Cutting a 12-site piece of the triangular lattice into fragments: lower bounds in the Hubbard model

The sites, with one orbital each, lie on a triangular grid:

                     1
                   2   3
 4   5   6   7   8
   9      10  11  12

The 17 nearest-neighbour bonds are 1–2–3, 4–5–6–7–8, 10–11–12, 1–3, 2–8, 4–9, 5–9, 6–10, 7–10, 7–11, 8–11 and 8–12. The Hamiltonian is H = −t Σ hᵢⱼ + Σ εᵢnᵢ + U Σ nᵢ↑nᵢ↓, where hᵢⱼ = Σσ (c†ᵢσ cⱼσ + h.c.) hops along a bond. Here t = 1 and U = 6, so energies are in units of t. The site energy εᵢ is 3 on site 10, and 0 elsewhere.

We bound E₀, the lowest energy of this finite lattice model with 10 electrons, using interacting pieces of at most five sites.

Bounds are rounded outwards (lower ones down, upper ones up, after a tiny safety margin that can shift even round values), unless marked “about”. Gaps and percentages come from the printed numbers.

From above, the best determinant found, which breaks spin symmetry with |n↑ − n↓| up to 0.94, gives −6.369 and a Lanczos vector of spin 0 over 627,264 determinants gives E₀ ≤ −8.147, with a hopping energy of −12.5. For a lower bound, put xᵢ = nᵢ − 1 and qᵢ = xᵢ²/2. Since Σxᵢ = −2, the on-site terms equal 6Σqᵢ + 3x₁₀ − 3, and any multiple μ(Σxᵢ + 2) can be subtracted. If H is cut into pieces, E₀ is at least the sum of their lowest eigenvalues, each taken over all electron numbers N and spins S (Anderson's bound).

Start with the bonds. Each term is shared equally among those of the 17 pieces that contain it. Here μ = −3, which leaves a constant of 3. Like pieces share a row.

piece | how many | N, S | energy ≥
−h₁₂ + 3q₁ + 2q₂ + (3/2)x₁ + x₂ | 4 | 2, 0 | −1.1249
−h₁₃ + 3(q₁ + q₃) + (3/2)(x₁ + x₃) | 2 | 1, 1/2 or 2, 0 | −1.0001
−h₂₈ + 2q₂ + (3/2)q₈ + x₂ + (3/4)x₈ | 2 | 2, 0 | −1.3142
−h₅₆ + 2(q₅ + q₆) + x₅ + x₆ | 1 | 2, 0 | −1.2361
−h₆,₁₀ + 2(q₆ + q₁₀) + x₆ + 2x₁₀ | 1 | 1, 1/2 | −1.6181
−h₇₈ + (3/2)(q₇ + q₈) + (3/4)(x₇ + x₈) | 3 | 2, 0 | −1.3861
−h₇,₁₀ + (3/2)q₇ + 2q₁₀ + (3/4)x₇ + 2x₁₀ | 2 | 1, 1/2 | −1.6181
−h₈,₁₂ + (3/2)q₈ + 3q₁₂ + (3/4)x₈ + (3/2)x₁₂ | 2 | 2, 0 | −1.2123

So E₀ ≥ 3 − 4×1.1249 − 2×1.0001 − 2×1.3142 − 1.2361 − 1.6181 − 3×1.3861 − 2×1.6181 − 2×1.2123 = −18.8015. The pieces' ground states disagree: ⟨q₂⟩ is 0.122 in {1, 2} but 0.151 in {2, 8} (the symmetry-averaged trial state has 0.152). Moving a little of a term to the piece where it contributes the higher energy raises the sum.

The next table tunes the shares, then adds a free-electron piece that spans the whole graph (its minimum is −Σ|one-electron levels|), and then lets overlapping pieces trade terms Sᵢ·Sⱼ, xᵢxⱼ and longer hops that cancel in the sum. Each entry has its own tuned μ. A piece that lies inside a larger one is dropped.

pieces | how many | sites in each | equal | tuned | free piece | trades | gap/hopping energy | seconds
bonds | 17 | 2 | −18.81 | −18.22 | −13.34 | −13.34 | 42% | 1.6
stars (a site and its neighbours) | 6 | 4–5 | −9.98 | −9.07 | −9.07 | −8.97 | 6.6% | 3.2
connected triples | 23 | 3 | −14.73 | −11.68 | −10.92 | −10.47 | 19% | 5.3
connected sets of four | 34 | 4 | −14.12 | −9.57 | −9.57 | −9.40 | 10% | 20

For the stars, the three steps remove 50%, 0% and 5% of the equal shares' gap. Without the free piece, the tuned bonds do worse than simply dropping U, which gives about −15.78.

Here is a whole certificate on the stars, with the shares from the column “tuned” rounded. Here μ = −1.05, which leaves a constant of −0.9. A piece's slack is its mean in the trial state less its bound.

piece | copies | N, S | energy ≥ | slack
−(h₁₂ + h₁₃ + h₂₃) − 0.45h₂₈ + 6(q₁ + q₃) + 4.95q₂ + 1.05q₈ + 1.05(x₁ + x₃) + 0.7x₂ + 0.35x₈ | 1 | 4, 0 | −1.295 | 0.092
−0.55h₂₈ − 0.3h₇₈ − 0.25h₇,₁₁ − 0.5(h₈,₁₁ + h₁₁,₁₂) − 0.75h₈,₁₂ + 1.05q₂ + 0.2q₇ + 3.85q₈ + 1.95q₁₁ + 3.8q₁₂ + 0.35x₂ + 0.05x₇ + 0.6x₈ + 0.3x₁₁ + 0.7x₁₂ | 1 | 4, 0 | −1.193 | 0.211
−(h₄₅ + h₄₉ + h₅₉) − 0.5h₅₆ + 6(q₄ + q₉) + 5.3q₅ + 1.1q₆ + 1.05(x₄ + x₉) + 0.8x₅ + 0.45x₆ | 1 | 3, 1/2 | −1.327 | 0.115
−0.5h₅₆ − 0.4h₆₇ − 0.3h₆,₁₀ + 0.7q₅ + 3.15q₆ + 0.5q₇ + 0.4q₁₀ + 0.25x₅ + 0.35x₆ + 0.15(x₇ + x₁₀) | 1 | 3, 1/2 | −0.691 | 0.165
−0.6h₆₇ − 0.7h₆,₁₀ − 0.4h₇₈ − 0.65h₇,₁₀ − 0.45h₇,₁₁ − 0.15h₈,₁₁ − 0.75h₁₀,₁₁ + 1.75q₆ + 4.25q₇ + 0.2q₈ + 3.9q₁₀ + 1.4q₁₁ + 0.25x₆ + 0.6x₇ + 0.05x₈ + 2.8x₁₀ + 0.3x₁₁ | 1 | 4, 1 | −2.542 | 0.280
−0.3(h₇₈ + h₇,₁₁) − 0.35(h₇,₁₀ + h₈,₁₁) − 0.25(h₈,₁₂ + h₁₀,₁₁) − 0.5h₁₁,₁₂ + 1.05q₇ + 0.9q₈ + 1.7q₁₀ + 2.65q₁₁ + 2.2q₁₂ + 0.25x₇ + 0.05x₈ + 1.1x₁₀ + 0.45x₁₁ + 0.35x₁₂ | 1 | 4, 0 | −1.188 | 0.125

So E₀ ≥ −0.9 − 1.295 − 1.193 − 1.327 − 0.691 − 2.542 − 1.188 = −9.136. The slacks add up to 0.988, which is this certificate's gap up to rounding, and 28% of that lies in the piece on {6, 7, 8, 10, 11}. The best entry in the table of all the cuts gives −8.97 ≤ E₀ ≤ −8.147.